Certifying the spin gap of the cinnamyl anion in the Hubbard model

The neutral parent is C₉H₉, with the SMILES [CH2]C=Cc1ccccc1. Its nine carbons, numbered in that order, have one π orbital each, and the nine bonds are 1–2–…–9 and 4–9. The Hamiltonian is H = −t Σ hᵢⱼ + U Σ nᵢ↑nᵢ↓, where hᵢⱼ = Σσ (c†ᵢσ cⱼσ + h.c.) hops along a bond. Here t = 1 and U = 3, so energies are in units of t.

For 10 π electrons in this finite lattice model, E(S) is the lowest energy with total spin S. Which spin lies lowest, and by how much?

Bounds are rounded outwards (lower ones down, upper ones up). Gaps and percentages come from the rounded numbers.

The Hückel levels are ±2.149, ±1.543, ±1 (twice) and 0, so 10 free electrons close a shell below a gap of 1.000. The table has the first four of the five possible spins.

S | multiplets | free electrons | E(S) ≤ (Lanczos vector)
0 | 5,292 | −11.38 | −4.265
1 | 7,560 | −10.38 | −3.722
2 | 2,700 | −8.38 | −2.521
3 | 315 | −5.84 | −1.093

The trial states suggest Δ = E(1) − E(0) ≈ 0.543, but a positive lower bound on Δ needs a lower bound on E(1) above −4.265. We minimize ⟨H⟩ over moments for which ⟨A†B⟩ is a positive semidefinite matrix, and verify the dual solution in interval arithmetic. The sector enters as ⟨A†Z⟩ = 0 for Z = Σnᵢ − 10 and the total Sᶻ − S and S⁺, which annihilate a multiplet's top state. Moments are averaged over the symmetry (5↔9, 6↔8). Rung 0 draws A and B from 1, cᵢσ, nᵢ, nᵢ↑nᵢ↓, cᵢ↑cᵢ↓ and the spins Sᵢ, and each later rung adds a family, all together with adjoints, spin-rotated images and i ↔ j.

rung | added | moments | seconds | E(0) ≥ | E(1) ≥ | Δ ≥ | Δ ≤
0 | – | 180 and 327 | 0.3 | −8.385 | −7.385 | −3.120 | 4.663
1 | nᵢ↓cᵢ↑ on the 9 atoms | 250 and 467 | 0.4 | −4.993 | −4.585 | −0.320 | 1.271
2 | Sᶻᵢcⱼ↑ + S⁻ᵢcⱼ↓ on the 9 bonds | 470 and 924 | 1.4 | −4.593 | −4.150 | 0.115 | 0.871
3 | Sᶻᵢcₖ↑ + S⁻ᵢcₖ↓ on the 10 pairs i, k two bonds apart | 834 and 1745 | 5.7 | −4.489 | −4.083 | 0.182 | 0.767
4 | c†ᵢσ cⱼσ′ and cᵢσ cⱼσ′ on the 9 bonds | 1040 and 2290 | 10 | −4.486 | −4.070 | 0.195 | 0.764
5 | c†ⱼ↓cᵢ↑cᵢ↓ on the 9 bonds | 1444 and 3140 | 20 | −4.440 | −3.983 | 0.282 | 0.718
6 | nᵢcⱼ↑ on the 9 bonds | 1983 and 4221 | 46 | −4.382 | −3.924 | 0.341 | 0.660

Rung 2 is the first to prove Δ > 0, and the last bracket is 59% as wide as the expected gap. For the other spins, rung 1 without the condition on S⁺ gives E(S) ≥ −3.438 for all S ≥ 2. So the ground state is a singlet, and these bounds put every other spin at least 0.341 higher. The differences of each rung's two lower bounds, 0.408, 0.443, 0.406, 0.416, 0.457 and 0.458 from rung 1 on, are only estimates. At rung 3, a rotation-invariant mixture with only ⟨S²⟩ ≥ 2 has 834 moments and gives E(1) ≥ −4.488, a loss of 0.405. Keeping Sᶻ = 1 but dropping the condition on S⁺ gives −4.083, with no loss at these digits.

Some uncertified moments at rung 6, beside the symmetry-averaged trial states', are:

moment | S = 0, optimum | S = 0, trial | S = 1, optimum | S = 1, trial
⟨Sᶻ₁⟩ | 0.000 | 0.000 | 0.286 | 0.349
⟨Sᶻ₂⟩ | 0.000 | 0.000 | 0.004 | 0.041
⟨Sᶻ₃⟩ | 0.000 | 0.000 | 0.175 | 0.163
⟨Sᶻ₄⟩ | 0.000 | 0.000 | 0.047 | 0.118
⟨Sᶻ₅⟩ | 0.000 | 0.000 | 0.127 | 0.074
⟨Sᶻ₆⟩ | 0.000 | 0.000 | 0.068 | −0.013
⟨Sᶻ₇⟩ | 0.000 | 0.000 | 0.099 | 0.205
⟨h₁₂⟩ | 1.357 | 1.400 | 1.063 | 0.917
⟨h₂₃⟩ | 1.021 | 0.989 | 1.123 | 1.196
⟨h₃₄⟩ | 1.097 | 1.126 | 0.923 | 0.886
⟨h₄₅⟩ | 0.941 | 0.930 | 0.937 | 0.859
⟨h₅₆⟩ | 1.216 | 1.261 | 1.053 | 1.315
⟨h₆₇⟩ | 1.117 | 1.114 | 1.061 | 0.947
electrons per orbital at −1.000 | 1.885 | 1.883 | 1.851 | 1.881
electrons per orbital at 0.000 | 1.734 | 1.836 | 1.097 | 1.044
electrons per orbital at 1.000 | 0.228 | 0.178 | 0.576 | 0.573
electrons per orbital at 1.543 | 0.123 | 0.120 | 0.135 | 0.141

For other values of U the first rungs give these lower bounds on Δ.

U | E(0) ≤ | E(1) ≤ | difference | rung 1 | rung 2 | rung 3 | rung 4
1 | −8.716 | −7.895 | 0.821 | 0.585 | 0.705 | 0.735 | 0.741
2 | −6.349 | −5.679 | 0.670 | 0.093 | 0.389 | 0.438 | 0.448
4 | −2.427 | −1.984 | 0.443 | −0.641 | −0.098 | −0.014 | 0.002
8 | 3.400 | 3.636 | 0.236 | −1.244 | −0.477 | −0.355 | −0.330
16 | 12.585 | 12.705 | 0.120 | −1.500 | −0.625 | −0.471 | −0.446